Ising model on the cubic lattice of linked octahedra, with J₁, J₂, J₃, W and h

The infinite cubic lattice of linked octahedra consists of the integer points (x, y, z) with exactly two coordinates divisible by 3, with metric R² = x² + y² + z². Each site has a spin σ = ±1, and H = Σ J σᵢσⱼ + Σ W σᵢσⱼσₖ − Σ h σᵢ, counting each pair once, with couplings labelled by symmetry class. W acts on every image of the equilateral triangle (1,0,0), (0,1,0), (0,0,1) (4/3 per site).

class | R² | example | pairs per site
1 | 1 | (1,0,0) to (2,0,0) | 1/2
2 | 2 | (1,0,0) to (0,1,0) | 2
3 | 4 | (−1,0,0) to (1,0,0) | 1/2

Bound the ground-state energy per site, E₀, for (J₁, J₂, J₃, W, h) = (4, 1, −1, −1, 1), (12, 5, −13, −1, 1) and (4, 3, −3, 2, 1).

With spatial averages M = ⟨σ⟩, C = ⟨σᵢσⱼ⟩ and T = ⟨σᵢσⱼσₖ⟩, the energy per site is E = (1/2)J₁C₁ + 2J₂C₂ + (1/2)J₃C₃ + (4/3)WT − hM. An inequality that holds in every state of a small cluster can be averaged over all the cluster's symmetry images. That makes it a linear constraint on these moments in any configuration, periodic or not. Below, a, b, c, … are the values on a cluster's sites, in order, and brackets give the classes of their pairs. Each step adds a constraint that the last optimum violates, and minimizes E again. The steps were picked from a wider search, with the final certificate known.

For (4, 1, −1, −1, 1), E = −M + 2C₁ + 2C₂ − (1/2)C₃ − (4/3)T. Term by term, E ≥ −41/6 at the moments (M, C₁, C₂, C₃, T) = (1, −1, −1, 1, 1).
On the pair a (1,0,0), b (2,0,0) [in class 1], L₁ = ⟨(1−a)(1−b)⟩ = 1 − 2M + C₁ ≥ 0. It was −2 at the last optimum; now linear programming gives E ≥ −35/6 at (0, −1, −1, 1, 1).
On the equilateral triangle a (1,0,0), b (0,1,0), c (0,0,1) [all pairs in class 2], ⟨(a+b+c)²⟩ = 3 + 6C₂ ≥ 1, as the sum is odd, so L₂ = 1 + 3C₂ ≥ 0. It was −2; now E ≥ −9/2 at (0, −1, −1/3, 1, 1).
On (1,0,0), (0,1,0), (0,0,1) [all pairs in class 2; abc in T], L₃ = ⟨(1−a)(1−b)(1−c)⟩ = 1 − 3M + 3C₂ − T ≥ 0. It was −1; now E ≥ −25/6 at (−1/3, −1, −1/3, 1, 1).
On the sites of L₁, L₄ = ⟨(1+a)(1+b)⟩ = 1 + 2M + C₁ ≥ 0. It was −2/3; now E ≥ −23/6 at (0, −1, 0, 1, 1).
The certificate is E + 23/6 = (2/3)L₃ + (1/2)L₄ + (3/2)(1 + C₁) + (1/2)(1 − C₃) + (2/3)(1 − T), in which no term is negative. From above, a search of periodic cells suggests σ = −1 only at (0,0,−1), (0,−1,0), (2,0,0), (4,0,0), (0,1,0), (3,1,0), (1,3,0), (0,0,1), (0,3,1), (3,0,2), (2,0,3), (0,2,3), with periods (3,3,3), (3,−3,3), (−3,3,3) (24-site cell). Per cell 12 of 12, 24 of 48 and 0 of 12 pairs are antiparallel, which matches the optimum, so E₀ = −23/6.
Relative to the ordering energy (a uniformly random configuration’s energy minus this one’s), 23/6, the gap went 78%, 52%, 17%, 8.7%, 0, and dropping one constraint reopens it to 17% (L₃) or 8.7% (L₄). For general couplings the multipliers are 2J₂/3 on L₃, (2J₂ − h)/2 on L₄, (J₁ − 2J₂ + h)/2 on (1 + C₁), −J₃/2 on (1 − C₃) and (−2J₂ − 4W)/3 on (1 − T). Varying J₂ alone, the proof holds for 1/2 ≤ J₂ ≤ 2. Above 2 the structure is beaten by σ = −1 only where 3x + y + z ≡ 0, 1, 5 mod 6 (12-site cell), with moments (0, −1, −1/3, 1, 0).

For (12, 5, −13, −1, 1), E = −M + 6C₁ + 10C₂ − (13/2)C₃ − (4/3)T. With L₁ to L₄, E ≥ −95/6 at (0, −1, −1/3, 1, 0).
The certificate is E + 95/6 = 2L₂ + (4/3)L₃ + (3/2)L₄ + (9/2)(1 + C₁) + (13/2)(1 − C₃). Take σ = −1 only where 3x + y + z ≡ 0, 1, 5 mod 6 (12-site cell). Per cell 6 of 6, 16 of 24 and 0 of 6 pairs are antiparallel, which matches the optimum, so E₀ = −95/6.
Relative to the ordering energy, 95/6, dropping one constraint reopens the gap to 13% (L₂), 8.4% (L₃) or 6.3% (L₄). As M = (1/2)L₄ − (1/2)(1 + C₁), any configuration within ε of E₀ has −(1/9)ε ≤ M ≤ (1/3)ε.

For (4, 3, −3, 2, 1), E = −M + 2C₁ + 6C₂ − (3/2)C₃ + (8/3)T. With L₁ to L₄, E ≥ −49/6 at (0, −1, −1/3, 1, −1).
On the sites of L₃, L₅ = ⟨(1+a)(1+b)(1+c)⟩ = 1 + 3M + 3C₂ + T ≥ 0. It was −1; now E ≥ −43/6 at (1/3, −1/3, −1/3, 1, −1).
The certificate is E + 43/6 = 2L₁ + L₂ + L₅ + (3/2)(1 − C₃) + (5/3)(1 + T). Take σ = −1 only at (0,0,−1), (2,0,0), (0,0,1), (1,0,3), with periods (3,3,0), (3,0,3), (0,3,3) (12-site cell). Per cell 4 of 6, 16 of 24 and 0 of 6 pairs are antiparallel, which matches the optimum, so E₀ = −43/6.
Relative to the ordering energy, 43/6, the gap went 14%, 0, and dropping one constraint reopens it to 19% (L₁) or 14% (L₅). Dropping just L₂ costs nothing. The simpler choice of σ = −1 only where z ≡ 1, 2 mod 3 (6-site cell) has moments (1/3, 1, −1/3, 1, −1), so the certificate's nonzero term is L₁ = 4/3, and it lies 2·(4/3) = 8/3 above the lower bound.

The searches whose results were kept took 0.02 s, with candidate clusters and inequalities already listed.